Kerr modes with hopping on an infinite chain with third-neighbour bonds

The a are boson annihilation operators, with no limit on the numbers n = a†a. H is the sum of h over all shifts of the site numbers. Enclose the ground-state energy per site, e₀, for
  (a) h = 6a₁†a₁ + 2a₁†²a₁² − (4a₁ + 3a₂†a₁ + 3a₄†a₁ + h.c.)
  (b) h = 4a₁†a₁ + 3a₁†²a₁² − (6a₁ + 6a₂†a₁ + a₄†a₁ + h.c.)
  (c) h = 6a₁†a₁ + a₁†²a₁² − (12a₁ + 3a₂†a₁ + 4a₄†a₁ + h.c.)
  (d) h = −2a₁†a₁ + 3a₁†²a₁² − (12a₁ + 2a₂†a₁ + 2a₄†a₁ + h.c.)

Bounds are rounded outwards (lower ones down, upper ones up). Percentages come from the rounded numbers as printed.

(a) With |A|² = A†A, put each term that changes the n's into a square:
  3|a₁ − a₂|² = 3a₁†a₁ + 3a₂†a₂ − (3a₂†a₁ + h.c.)
  3|a₁ − a₄|² = 3a₁†a₁ + 3a₄†a₄ − (3a₄†a₁ + h.c.)
  (4/15)|−5 + 3a₁|² = 20/3 + (12/5)a₁†a₁ − (4a₁ + h.c.)
Since a†²a² = n(n − 1), what is left, up to shifts, is −20/3 and a function of each whole number n:
  2n₁(n₁ − 1) − (42/5)n₁ ≥ −66/5, at n₁ = 3
The squares are nonnegative, so adding all this gives e₀ ≥ −298/15 ≥ −19.8667.

For an upper bound, take coherent states with α = (1.5) in every cell, which replace each a and a† by its α. Then ⟨h⟩ = 6·2.25 + 2·5.0625 − 8·1.5 − 6·2.25 − 6·2.25 = −15.375.

Hence −19.8667 ≤ e₀ ≤ −15.375, a gap of 29% of the trial energy's depth below the vacuum (at 0).

(b) Take
  6|a₁ − a₂|² = 6a₁†a₁ + 6a₂†a₂ − (6a₂†a₁ + h.c.)
  |a₁ − a₄|² = a₁†a₁ + a₄†a₄ − (a₄†a₁ + h.c.)
  (2/5)|−5 + 3a₁|² = 10 + (18/5)a₁†a₁ − (6a₁ + h.c.)
What is left, up to shifts, is −10 and
  3n₁(n₁ − 1) − (68/5)n₁ ≥ −114/5, at n₁ = 3
So e₀ ≥ −164/5 = −32.8.

For an upper bound, take coherent states with α = (1.5) in every cell. Then ⟨h⟩ = 4·2.25 + 3·5.0625 − 12·1.5 − 12·2.25 − 2·2.25 = −25.3125.

Hence −32.8 ≤ e₀ ≤ −25.3125, a gap of 30% of the trial energy's depth below the vacuum (at 0).

(c) Take
  3|a₁ − a₂|² = 3a₁†a₁ + 3a₂†a₂ − (3a₂†a₁ + h.c.)
  4|a₁ − a₄|² = 4a₁†a₁ + 4a₄†a₄ − (4a₄†a₁ + h.c.)
  (6/5)|−5 + 2a₁|² = 30 + (24/5)a₁†a₁ − (12a₁ + h.c.)
What is left, up to shifts, is −30 and
  n₁(n₁ − 1) − (64/5)n₁ ≥ −238/5, at n₁ = 7
So e₀ ≥ −388/5 = −77.6.

For an upper bound, take coherent states with α = (2.5) in every cell. Then ⟨h⟩ = 6·6.25 + 39.0625 − 24·2.5 − 6·6.25 − 8·6.25 = −70.9375.

Hence −77.6 ≤ e₀ ≤ −70.9375, a gap of 9.4% of the trial energy's depth below the vacuum (at 0).

(d) Take
  2|a₁ − a₂|² = 2a₁†a₁ + 2a₂†a₂ − (2a₂†a₁ + h.c.)
  2|a₁ − a₄|² = 2a₁†a₁ + 2a₄†a₄ − (2a₄†a₁ + h.c.)
  (4/5)|−5 + 3a₁|² = 20 + (36/5)a₁†a₁ − (12a₁ + h.c.)
What is left, up to shifts, is −20 and
  3n₁(n₁ − 1) − (86/5)n₁ ≥ −168/5, at n₁ = 3
So e₀ ≥ −268/5 = −53.6.

For an upper bound, take coherent states with α = (1.6) in every cell. Then ⟨h⟩ = −2·2.56 + 3·6.5536 − 24·1.6 − 4·2.56 − 4·2.56 = −44.3392.

Hence −53.6 ≤ e₀ ≤ −44.3392, a gap of 21% of the trial energy's depth below the vacuum (at 0).